A lower bound worked in full for triplet HSB, (4e, 4o)

The model geometry, chosen for the triplet, is Cs, with these bond lengths in Å: B–S 1.72; S–H 1.38. Angle: H–S–B 104°. H is the Coulomb Hamiltonian of 4 electrons in the 4 natural orbitals of a ³A′ CASSCF/cc-pVDZ solution, with 9 inner orbitals (8 a′, 1 a″) kept full.

Orbitals (Cs labels; main atomic weights):
1 (a″): π(B–S); S 3p 85%, B 2p 15%
2 (a′): on B; B 2p 63%, B 2s 32%
3 (a′): on B; B 2p 72%, B 2s 22%
4 (a″): π*(B–S); B 2p 68%, S 3p 14%, non-valence 18%

With E_pq = Σ_σ a†_pσ a_qσ, and leaving out the constant energy of the nuclei and inner orbitals, H = Σ h_pq E_pq + ½ Σ (pq|rs)(E_pq E_rs − δ_qr E_ps). The integrals below, rounded to whole millihartrees (mEh), define this finite model, whose lower bounds say nothing about the continuum. Those not related to them by permutation symmetry are zero.
h₁₁ = −1379, h₂₂ = −1292, h₃₃ = −1283, h₄₄ = −1093, h₁₄ = 39, h₂₃ = −54
(11|11) = 430, (22|22) = 507, (33|33) = 499, (44|44) = 392, (11|22) = 267, (11|33) = 272, (11|44) = 369, (22|33) = 384, (22|44) = 340, (33|44) = 341
(12|12) = 6, (13|13) = 6, (14|14) = 80, (23|23) = 29, (24|24) = 22, (34|34) = 20
(11|14) = 58, (11|23) = −13, (12|13) = 1, (12|24) = −8, (12|34) = −2, (13|24) = −2, (13|34) = −8, (14|22) = −55, (14|23) = −5, (14|33) = −57, (14|44) = 5, (22|23) = 17, (23|33) = 25, (23|44) = −3, (24|34) = 6

Enclose its lowest triplet energy E by a trial state and a certificate short enough to check.

Energy bounds are rounded outwards (lower ones down, upper ones up), and floors on eigenvalues and the certificate's constant are rounded down. Gaps come from the printed energies.

The determinant Φ with occupations |2110⟩ and parallel open spins has E₀ = 2h₁₁ + h₂₂ + h₃₃ + (11|11) + 2(11|22) + 2(11|33) + (22|33) − (12|12) − (13|13) − (23|23) = −3482. These orthogonal functions have its spin:
E₄₁²Φ/2, with coupling to Φ (14|14) = 80, lies −2h₁₁ + 2h₄₄ − (11|11) + (44|44) − 2(11|22) − 2(11|33) + 2(22|44) + 2(33|44) + (12|12) + (13|13) − (24|24) − (34|34) = 788 above it
E₄₃E₃₁Φ, with squared norm 2 and coupling to Φ h₁₄ + (11|14) + (13|34) + (14|22) + (14|33) = −23
E₂₁E₄₂Φ, with squared norm 2 and coupling to Φ −h₁₄ − (11|14) + 2(12|24) + (13|34) − (14|22) − (14|33) = −9
On Φ and these, H − E₀ has the lower triangle [0; 80, 788; −23, −44, 707; −9, 76, −81, 651]. The coefficients 1, −0.1, 0.03, 0.03 give E ≤ −3482 − 9.1556/1.0136 ≤ −3491.03. Full CI, which is numerically exact, gives E ≤ −3491.053, so the correlation energy E₀ − E is 9.053 mEh.

On 4 electrons, H is a sum over pairs of K = (h + h′)/3 + v, where h and h′ act on the pair's two electrons and v is their repulsion. A triplet has on average 2 singlet and 4 triplet pairs. Each costs at least K's lowest eigenvalue for its spin (the D condition). The normalized pair 11 has 2×(−1379)/3 + 430 = −489.3, and 12 has (−1379 − 1292)/3 + 267 ± 6. Here are K's blocks, as rounded lower triangles, each with a floor on its eigenvalues that was proved by exact elimination.
Singlet 11, 14, 22, 23, 33, 44: [−489.3; 100.4, −375.0; 6.0, −11.3, −354.3; 1.4, −4.0, −1.4, −445.3; 6.0, −11.3, 29.0, 9.9, −356.3; 80.0, 25.5, 22.0, 8.5, 20.0, −336.7] ≥ −563.0
Singlet 12, 13, 24, 34: [−617.3; −30.0, −609.3; −50.0, −7.0, −433.0; −7.0, −52.0, −15.0, −431.0] ≥ −659.4
Triplet 12, 13, 24, 34: [−629.3; −32.0, −621.3; 34.0, 3.0, −477.0; 3.0, 36.0, −27.0, −471.0] ≥ −666.3
Triplet 14: −535.0
Triplet 23: at least −503.4
So E ≥ −2×659.4 − 4×666.3 = −3984.0, a gap of 5445% of the correlation energy.

Holes give the Q condition. The full shell has the Fock elements F₁₁ = −1379 + 430 + 2×267 − 6 + 2×272 − 6 + 2×369 − 80 = 775, F₂₂ = −1292 + 507 + 2×267 − 6 + 2×384 − 29 + 2×340 − 22 = 1140, F₃₃ = −1283 + 499 + 2×272 − 6 + 2×384 − 29 + 2×341 − 20 = 1155, F₄₄ = −1093 + 392 + 2×369 − 80 + 2×340 − 22 + 2×341 − 20 = 1277, F₁₄ = −106 and F₂₃ = −51, and the energy tr(h + F) = −700. Its 4 holes have −F for h and the same repulsion, and form 2 singlet and 4 triplet pairs.
Singlet 11, 14, 22, 23, 33, 44: [−86.7; 132.0, −235.0; 6.0, −11.3, −253.0; 1.4, −4.0, 48.1, −352.0; 6.0, −11.3, 29.0, 59.4, −271.0; 80.0, 57.0, 22.0, 8.5, 20.0, −459.3] ≥ −483.8
Singlet 12, 13, 24, 34: [−365.3; 5.0, −365.3; −27.7, −7.0, −443.7; −7.0, −29.7, 20.0, −449.7] ≥ −471.8
Triplet 12, 13, 24, 34: [−377.3; 3.0, −377.3; 11.7, 3.0, −487.7; 3.0, 13.7, 8.0, −489.7] ≥ −497.7
Triplet 14: −395.0
Triplet 23: −410.0
So E ≥ −700 − 2×483.8 − 4×497.7 = −3658.4, a gap of 1849%.

Subtracting squares first does better. Let γ_pq = ⟨E_pq⟩ and Γ_pq,rs = Σ_στ ⟨a†_pσ a†_qτ a_sτ a_rσ⟩ = Γ_qp,sr = Γ_rs,pq in a real state, so that ⟨H⟩ = Σ h_pq γ_pq + ½ Σ (pr|qs) Γ_pq,rs. ‖B‖² is ⟨B†B⟩ summed over any spin components, P†_pq = a†_p↑a†_q↓ + a†_q↑a†_p↓ (one term if p = q), and σ_pq = a†_p σ a_q with Pauli's matrices.
s₁ = ‖P†₁₁ + 0.66P†₁₄ + 0.12P†₄₄‖² = 1.8856 − 1.4356γ₁₁ − 0.45γ₄₄ − 1.4784γ₁₄ + 0.5Γ₁₁,₁₁ + 0.4356Γ₁₄,₁₄ + 0.4356Γ₁₄,₄₁ + 0.0072Γ₄₄,₄₄ + 1.32Γ₁₁,₁₄ + 0.12Γ₁₁,₄₄ + 0.1584Γ₁₄,₄₄
s₂ = ‖P†₂₂ + 0.43P†₂₃ − 0.1P†₁₄‖² = 1.3898 − 0.01γ₁₁ − 1.1849γ₂₂ − 0.1849γ₃₃ − 0.01γ₄₄ − 0.86γ₂₃ + 0.01Γ₁₄,₁₄ + 0.01Γ₁₄,₄₁ + 0.5Γ₂₂,₂₂ + 0.1849Γ₂₃,₂₃ + 0.1849Γ₂₃,₃₂ − 0.2Γ₁₄,₂₂ − 0.086Γ₁₄,₂₃ − 0.086Γ₁₄,₃₂ + 0.86Γ₂₂,₂₃
s₃ = ‖P†₃₃ + 0.51P†₂₃ + 0.02P†₁₁‖² = 1.5206 − 0.0004γ₁₁ − 0.2601γ₂₂ − 1.2601γ₃₃ − 1.02γ₂₃ + 0.0002Γ₁₁,₁₁ + 0.2601Γ₂₃,₂₃ + 0.2601Γ₂₃,₃₂ + 0.5Γ₃₃,₃₃ + 0.0204Γ₁₁,₂₃ + 0.02Γ₁₁,₃₃ + 1.02Γ₂₃,₃₃
s₄ = ‖E₁₂ + 0.73E₁₃ − 0.12E₄₂ − 0.05E₄₃‖² = 1.0144γ₂₂ + 0.5354γ₃₃ + 1.472γ₂₃ + Γ₁₂,₂₁ + 0.5329Γ₁₃,₃₁ + 0.0144Γ₂₄,₄₂ + 0.0025Γ₃₄,₄₃ − 0.24Γ₁₂,₂₄ + 1.46Γ₁₂,₃₁ − 0.1752Γ₁₂,₃₄ − 0.1Γ₁₃,₂₄ − 0.073Γ₁₃,₃₄ + 0.012Γ₂₄,₄₃
s₅ = ‖E₁₃ − 0.72E₁₂ + 0.07E₄₂ − 0.05E₄₃‖² = 0.5233γ₂₂ + 1.0025γ₃₃ − 1.447γ₂₃ + 0.5184Γ₁₂,₂₁ + Γ₁₃,₃₁ + 0.0049Γ₂₄,₄₂ + 0.0025Γ₃₄,₄₃ − 0.1008Γ₁₂,₂₄ − 1.44Γ₁₂,₃₁ + 0.14Γ₁₂,₃₄ + 0.072Γ₁₃,₂₄ − 0.1Γ₁₃,₃₄ − 0.007Γ₂₄,₄₃
s₆ = ‖P†₁₄ − 0.65P†₁₁ − 0.09P†₄₄‖² = 2.4306 − 1.4225γ₁₁ − 1.0081γ₄₄ + 1.48γ₁₄ + 0.21125Γ₁₁,₁₁ + Γ₁₄,₁₄ + Γ₁₄,₄₁ + 0.00405Γ₄₄,₄₄ − 1.3Γ₁₁,₁₄ + 0.0585Γ₁₁,₄₄ − 0.18Γ₁₄,₄₄
s₇ = ‖σ₁₄ − 0.12σ₄₁ + 0.04σ₂₂ + 0.03σ₃₃‖² = 0.0432γ₁₁ + 0.0048γ₂₂ + 0.0027γ₃₃ + 3γ₄₄ − 2.0288Γ₁₄,₁₄ − 1.0144Γ₁₄,₄₁ − 0.0048Γ₂₂,₂₂ − 0.0024Γ₂₃,₂₃ − 0.0048Γ₂₃,₃₂ − 0.0027Γ₃₃,₃₃ + 0.72Γ₁₁,₄₄ − 0.1408Γ₁₂,₂₄ − 0.0704Γ₁₂,₄₂ − 0.1056Γ₁₃,₃₄ − 0.0528Γ₁₃,₄₃
s₈ = ‖E₁₄ − 0.46E₃₂ − 0.4E₂₃ + 0.13E₄₁‖² = 0.0169γ₁₁ + 0.2116γ₂₂ + 0.16γ₃₃ + γ₄₄ + 1.0169Γ₁₄,₄₁ + 0.3716Γ₂₃,₃₂ + 0.26Γ₁₁,₄₄ − 1.024Γ₁₂,₄₃ − 0.9196Γ₁₃,₄₂ + 0.368Γ₂₂,₃₃

In ⟨H⟩ − 219s₁ − 113.5s₂ − 89.4s₃ − 19s₄ − 18s₅ − 63.4s₆ − 36s₇ − 6s₈, these coefficients change:
constant: −1.8856×219 − 1.3898×113.5 − 1.5206×89.4 − 2.4306×63.4 ≥ −860.74
γ₁₁: −1379 + 1.4356×219 + 0.01×113.5 + 0.0004×89.4 + 1.4225×63.4 − 0.0432×36 − 0.0169×6 ≈ −974.9
γ₂₂: −1292 + 1.1849×113.5 + 0.2601×89.4 − 1.0144×19 − 0.5233×18 − 0.0048×36 − 0.2116×6 ≈ −1164.4
γ₃₃: −1283 + 0.1849×113.5 + 1.2601×89.4 − 0.5354×19 − 1.0025×18 − 0.0027×36 − 0.16×6 ≈ −1178.64
γ₄₄: −1093 + 0.45×219 + 0.01×113.5 + 1.0081×63.4 − 3×36 − 6 ≈ −1043.4
γ₁₄: 78 + 1.4784×219 − 1.48×63.4 ≈ 307.94
γ₂₃: −108 + 0.86×113.5 + 1.02×89.4 − 1.472×19 + 1.447×18 ≈ 78.88
Γ₁₁,₁₁: 215 − 0.5×219 − 0.0002×89.4 − 0.21125×63.4 ≈ 92.09
Γ₁₂,₂₁: 6 − 19 − 0.5184×18 ≈ −22.33
Γ₁₃,₃₁: 6 − 0.5329×19 − 18 ≈ −22.13
Γ₁₄,₁₄: 369 − 0.4356×219 − 0.01×113.5 − 63.4 + 2.0288×36 ≈ 282.11
Γ₁₄,₄₁: 80 − 0.4356×219 − 0.01×113.5 − 63.4 + 1.0144×36 − 1.0169×6 ≈ −49.51
Γ₂₂,₂₂: 253.5 − 0.5×113.5 + 0.0048×36 ≈ 196.92
Γ₂₃,₂₃: 384 − 0.1849×113.5 − 0.2601×89.4 + 0.0024×36 ≈ 339.85
Γ₂₃,₃₂: 29 − 0.1849×113.5 − 0.2601×89.4 + 0.0048×36 − 0.3716×6 ≈ −17.3
Γ₂₄,₄₂: 22 − 0.0144×19 − 0.0049×18 ≈ 21.64
Γ₃₃,₃₃: 249.5 − 0.5×89.4 + 0.0027×36 ≈ 204.9
Γ₃₄,₄₃: 20 − 0.0025×19 − 0.0025×18 ≈ 19.91
Γ₄₄,₄₄: 196 − 0.0072×219 − 0.00405×63.4 ≈ 194.17
Γ₁₁,₁₄: 116 − 1.32×219 + 1.3×63.4 = −90.66
Γ₁₁,₂₃: 2 − 0.0204×89.4 ≈ 0.18
Γ₁₁,₃₃: 6 − 0.02×89.4 ≈ 4.21
Γ₁₁,₄₄: 80 − 0.12×219 − 0.0585×63.4 − 0.72×36 − 0.26×6 ≈ 22.53
Γ₁₂,₂₄: −16 + 0.24×19 + 0.1008×18 + 0.1408×36 ≈ −4.56
Γ₁₂,₃₁: 2 − 1.46×19 + 1.44×18 = 0.18
Γ₁₂,₃₄: −4 + 0.1752×19 − 0.14×18 ≈ −3.19
Γ₁₂,₄₂: −110 + 0.0704×36 ≈ −107.47
Γ₁₂,₄₃: −10 + 1.024×6 ≈ −3.86
Γ₁₃,₂₄: −4 + 0.1×19 − 0.072×18 ≈ −3.4
Γ₁₃,₃₄: −16 + 0.073×19 + 0.1×18 + 0.1056×36 ≈ −9.01
Γ₁₃,₄₂: −10 + 0.9196×6 ≈ −4.48
Γ₁₃,₄₃: −114 + 0.0528×36 ≈ −112.1
Γ₁₄,₂₂: −16 + 0.2×113.5 = 6.7
Γ₁₄,₂₃: −4 + 0.086×113.5 ≈ 5.76
Γ₁₄,₃₂: −4 + 0.086×113.5 ≈ 5.76
Γ₁₄,₄₄: 10 − 0.1584×219 + 0.18×63.4 ≈ −13.28
Γ₂₂,₂₃: 34 − 0.86×113.5 = −63.61
Γ₂₂,₃₃: 29 − 0.368×6 ≈ 26.79
Γ₂₃,₃₃: 50 − 1.02×89.4 ≈ −41.19
Γ₂₄,₄₃: 12 − 0.012×19 + 0.007×18 ≈ 11.9
Sharing each, unrounded, among its equal moments gives new integrals, and a new K.
Singlet 11, 14, 22, 23, 33, 44: [−465.76; 8.48, −440.18; 6.00, 4.74, −382.42; 0.12, 5.76, −26.39, −458.46; 4.21, −11.31, 26.79, −10.53, −375.96; 22.53, 63.19, 22.00, 8.49, 20.00, −307.27] ≥ −469.09
Singlet 12, 13, 24, 34: [−468.43; 0.24, −467.97; −4.69, −3.94, −374.29; −3.52, −9.23, 16.10, −379.77] ≥ −469.13
Triplet 12, 13, 24, 34: [−423.77; 0.06, −423.72; 0.13, 0.54, −417.57; 0.33, 0.22, 4.20, −419.59] ≥ −423.87
Triplet 14: at least −341.15
Triplet 23: at least −423.87
So E ≥ −860.74 − 2×469.13 − 4×423.87 = −3494.48, a gap of 38%, and with the short trial state −3494.48 ≤ E ≤ −3491.03.

What each square buys, with the weights optimized afresh each time:
square | E ≥ with those up to it | E ≥ with all but it
s₁ | −3711 | −3786
s₂ | −3672.5 | −3608.0
s₃ | −3622.5 | −3590.4
s₄ | −3589.8 | −3559.0
s₅ | −3540.9 | −3517.4
s₆ | −3513.5 | −3540.9
s₇ | −3497.5 | −3513.5
s₈ | −3494.0 | −3497.5

A semidefinite program over all squares of aa, a†a† and a†a (DQG) certifies −3492.303 (a gap of 14%, in 0.03 s). Adding T1 and T2′, the sums of two squares of cubic operators whose three-electron terms cancel, gives −3491.054 (exact but for rounding).